Weighted cluster bounds for the attractive Hubbard model on a chain with four-rings and five sites per cell at n = 1

Spin-½ electrons move on an infinite one-dimensional lattice with sites A, B, C, D and E in each cell. Each cell's bonds, with the far end's cell offset in brackets, are of four types:
  α: A–D, B–D
  β: A–E, B–C(1)
  γ: C–D, D–E(1)
  δ: C–E
Coordination numbers are 2 for A and B, 3 for C and E, and 4 for D.

  H = −Σ_bonds t T_ij + Σ_sites (U/2) q_i²,

with T_ij = Σ_σ (c†_iσ c_jσ + h.c.) and q_i = n_i − 1. Here t = 1 and U = −6. There is n = 1 electron per site, and e is the ground-state energy per site. How well do clusters of 2 to 7 sites, and stars, bound e from below?

Bounds are rounded outwards (lower ones down, upper ones up), and levels are rounded down unless marked “about”. Unless stated otherwise, gaps and percentages come from the printed numbers.

Single bonds. Sharing each site's terms equally among its bonds writes H as a sum of two-site operators h.
  α, 2 per cell (1 = A, 2 = D): h = −T_12 − 1.5 q_1² − 0.75 q_2². With N = 0 to 4 electrons the lowest levels are −2.25, −1.125 − 0.125√73 ≥ −2.1931, −1.125 − 0.125√337 ≥ −3.4197, −1.125 − 0.125√73 ≥ −2.1931 and −2.25.
  β, 2 per cell (1 = A, 2 = E): h = −T_12 − 1.5 q_1² − q_2². The levels are −2.5, −1.25 − 0.25√17 ≥ −2.2808, −1.25 − 0.25√89 ≥ −3.6085, −1.25 − 0.25√17 ≥ −2.2808 and −2.5.
  γ, 2 per cell (1 = C, 2 = D): h = −T_12 − q_1² − 0.75 q_2². The levels are −1.75, −0.875 − 0.125√65 ≥ −1.8828, −0.875 − 0.125√305 ≥ −3.0581, −0.875 − 0.125√65 ≥ −1.8828 and −1.75.
  δ, 1 per cell (1 = C, 2 = E): h = −T_12 − (q_1² + q_2²). The levels are −2, −2, −1 − √5 ≥ −3.2361, −2 and −2.
The minima add, so e ≥ [2 × (−3.4197) + 2 × (−3.6085) + 2 × (−3.0581) − 3.2361]/5 ≥ −4.6818.

Stars. Give each site its own terms and half of each of its bonds. Its neighbours then enter through a single orbital 2, with hopping ½√(Σt²).
  A and B: Σt² = 2 × 1², so h = −√0.5 T_12 − 3 q_1², with lowest levels −3, −1.5 − 0.5√11 ≥ −3.1584, −1.5 − 0.5√17 ≥ −3.5616, −1.5 − 0.5√11 ≥ −3.1584 and −3 for N = 0 to 4.
  C and E: Σt² = 3 × 1², so h = −√0.75 T_12 − 3 q_1², with lowest levels −3, −1.5 − √3 ≥ −3.2321, −1.5 − 0.5√21 ≥ −3.7913, −1.5 − √3 ≥ −3.2321 and −3 for N = 0 to 4.
  D: Σt² = 4 × 1², so h = −T_12 − 3 q_1², with lowest levels −3, −1.5 − 0.5√13 ≥ −3.3028, −4, −1.5 − 0.5√13 ≥ −3.3028 and −3 for N = 0 to 4.
So e ≥ [2 × (−3.5616) + 2 × (−3.7913) − 4.0000]/5 ≥ −3.7412.

Upper bounds come from trial states. Uncorrelated sites, filled at random so as to minimize just the on-site terms, have energy −3. A Hartree–Fock state in a doubled cell (densities that differ by up to 1.81 on equivalent sites) gives e ≤ −3.4301. Matrix-product states of bond dimension 16, 40 and 100 give e ≤ −3.4974, −3.5039 and −3.5048. A gap is the distance from a lower bound to −3.5048, relative to the energy −3 + 3.5048 = 0.5048 gained over the uncorrelated sites.

Anderson's clusters. Averaging a ground state over the lattice's symmetries keeps its energy and gives equivalent terms equal means. The equivalent sites are A ~ B and C ~ E. So if a cluster operator h has the same total coefficient, for each type of term, as one cell of H, then 5e = ⟨h⟩, which is at least the lowest level λ of h over all sectors of particle number and Sᶻ. Particle–hole symmetry makes a chemical potential unnecessary. A cluster's means refer to the lowest state of h, or to a mixture if there are several. Several clusters (I, II, …) may share h, and then their λ add. In equal sharing, each of them counts once for every symmetric copy that it has per cell. The table gives the lower bound on e when each total is shared equally, and when the shares are optimized. Sites are named by position, so B1 is site B of cell 1.
row | sites | shape | bonds | largest sector | equal weights | optimized | gap | seconds
(a) | A0 C0 E0; A0 C0 D0 | path; path | 1β 1δ; 1α 1γ | 9 | −4.1221 | −4.0544 | 109% | <0.1
(b) | A0 D0 E0; C0 D0 E0 | path; path | 1α 1β; 1γ 1δ | 9 | −4.1005 | −4.0030 | 99% | <0.1
(c) | A0 C0 D0 E0 | 4-ring | 1α 1β 1γ 1δ | 36 | −3.7819 | −3.7735 | 53% | <0.1
(d) | B0 D0 A1 C1 E1 | 4-ring, one dangling site | 1α 2β 1γ 1δ | 100 | −3.7605 | −3.6459 | 28% | <0.1
(e) | B0 D0 A1 C1 D1 E1 | two 4-rings | 2α 2β 2γ 1δ | 400 | −3.6281 | −3.6281 | 24% | <0.1
(f) | A0 B0 D0 A1 C1 D1 E1 | two 4-rings, one dangling site | 3α 2β 2γ 1δ | 1225 | −3.6165 | −3.5814 | 15% | 1

Number the sites as listed, from 1. Row (a) has bonds β 13, δ 23 in I and α 13, γ 23 in II. Its optimized weights round to
  h on I = −2 T_13 − T_23 − 3.38 q_1² + 0.08 q_2² − 4.16 q_3².
  h on II = −2 T_13 − 2 T_23 − 2.62 q_1² − 1.92 q_2² − 3 q_3².
With 0, 1, 2, … electrons the lowest levels are about −7.46, −7.83, −9.507, −9.510, −9.507, −7.83, −7.46 on I; −7.54, −7.78, −10.764, −9.47, −10.764, −7.78, −7.54 on II. The proved minima give e ≥ [−9.5099 − 10.7643]/5 ≥ −4.0549. A separate certificate, not shown, has less rounded coefficients, and its own minima over all particle numbers give −4.0544.

Row (c) has bonds α 13, β 14, γ 23, δ 24. Its optimized weights round to
  h = −2 T_13 − 2 T_14 − 2 T_23 − T_24 − 6 q_1² − 4.32 q_2² − 1.68 q_4² − 3 q_3².
The levels are about −15.00, −15.05, −18.15, −17.08, −18.867, −17.08, −18.15, −15.05, −15.00. The proved minimum gives e ≥ −18.8674/5 ≥ −3.7735.

Row (d) has bonds α 12, β 14 35, γ 25, δ 45. Its optimized weights round to
  h = −2 T_12 − 1.23 T_14 − 0.77 T_35 − 2 T_25 − T_45 − 6.07 q_1² + 0.07 q_3² + 0.11 q_4² − 6.11 q_5² − 3 q_2².
The levels are about −15.00, −15.71, −17.75, −17.90, −18.229, −18.229, −18.229, −17.90, −17.75, −15.71, −15.00. The proved minimum gives e ≥ −18.2294/5 ≥ −3.6459.

Row (f) has bonds α 13 23 46, β 25 47, γ 37 56, δ 57. In its certificate, h is the sum over rows of the coefficient times the average of the operators.
operators | equal share | mean at equal shares (uncertified) | optimized coefficient, rounded
T_ij on α bonds, total −2:
  T_13 | 1/3 | 0.77 | −0.47
  T_23 | 1/3 | 0.61 | −1.12
  T_46 | 1/3 | 0.65 | −0.41
T_ij on β bonds, total −2:
  T_25 | 1/2 | 0.91 | −1.09
  T_47 | 1/2 | 0.92 | −0.91
T_ij on γ bonds, total −2:
  T_37 | 1/2 | 0.85 | −1.38
  T_56 | 1/2 | 0.93 | −0.62
q_i² on A and B, total −6:
  q_1² | 1/3 | 0.93 | 0.03
  q_2² | 1/3 | 0.86 | −3.92
  q_4² | 1/3 | 0.86 | −2.11
q_i² on C and E, total −6:
  q_5² | 1/2 | 0.82 | −2.52
  q_7² | 1/2 | 0.83 | −3.48
q_i² on D, total −3:
  q_3² | 1/2 | 0.81 | −2.75
  q_6² | 1/2 | 0.85 | −0.25
The terms that leave no choice add −T_57.
The levels are about −15.00, −15.20, −16.90, −17.01, −17.59, −17.61, −17.907, −17.908, −17.907, −17.61, −17.59, −17.01, −16.90, −15.20, −15.00. The proved minimum gives e ≥ −17.9082/5 ≥ −3.5817. A separate certificate with less rounded coefficients gives −3.5814. Equal weights let ⟨T_13⟩ exceed ⟨T_23⟩ by 0.16, and the optimum brings both to about 0.64.

Reweighting (f) gains 0.0351, or 31% of its gap at equal weights. By the unrounded bounds of separate runs, reweighting only q_i² gives 45% of that gain and only T_ij gives 3%.

The gap 0.0766 of (f) splits among the terms of H by the difference of their uncertified means:
term | coefficient per site | mean in the bound | in the best trial state | part of the gap
T_ij on α bonds | −0.4 | 0.637 | 0.618 | 0.008
T_ij on β bonds | −0.4 | 0.778 | 0.798 | −0.008
T_ij on γ bonds | −0.4 | 0.948 | 0.565 | 0.153
T_ij on δ bonds | −0.2 | 0.397 | 0.493 | −0.019
q_i² on A and B | −1.2 | 0.890 | 0.892 | −0.002
q_i² on C and E | −1.2 | 0.833 | 0.868 | −0.042
q_i² on D | −0.6 | 0.816 | 0.837 | −0.013

Result: −3.5814 ≤ e ≤ −3.5048, a gap of 15%. The lower bound comes from the separate certificate for row (f). The best mean-field energy found, −3.4301, is too high by 0.0747 to 0.1513.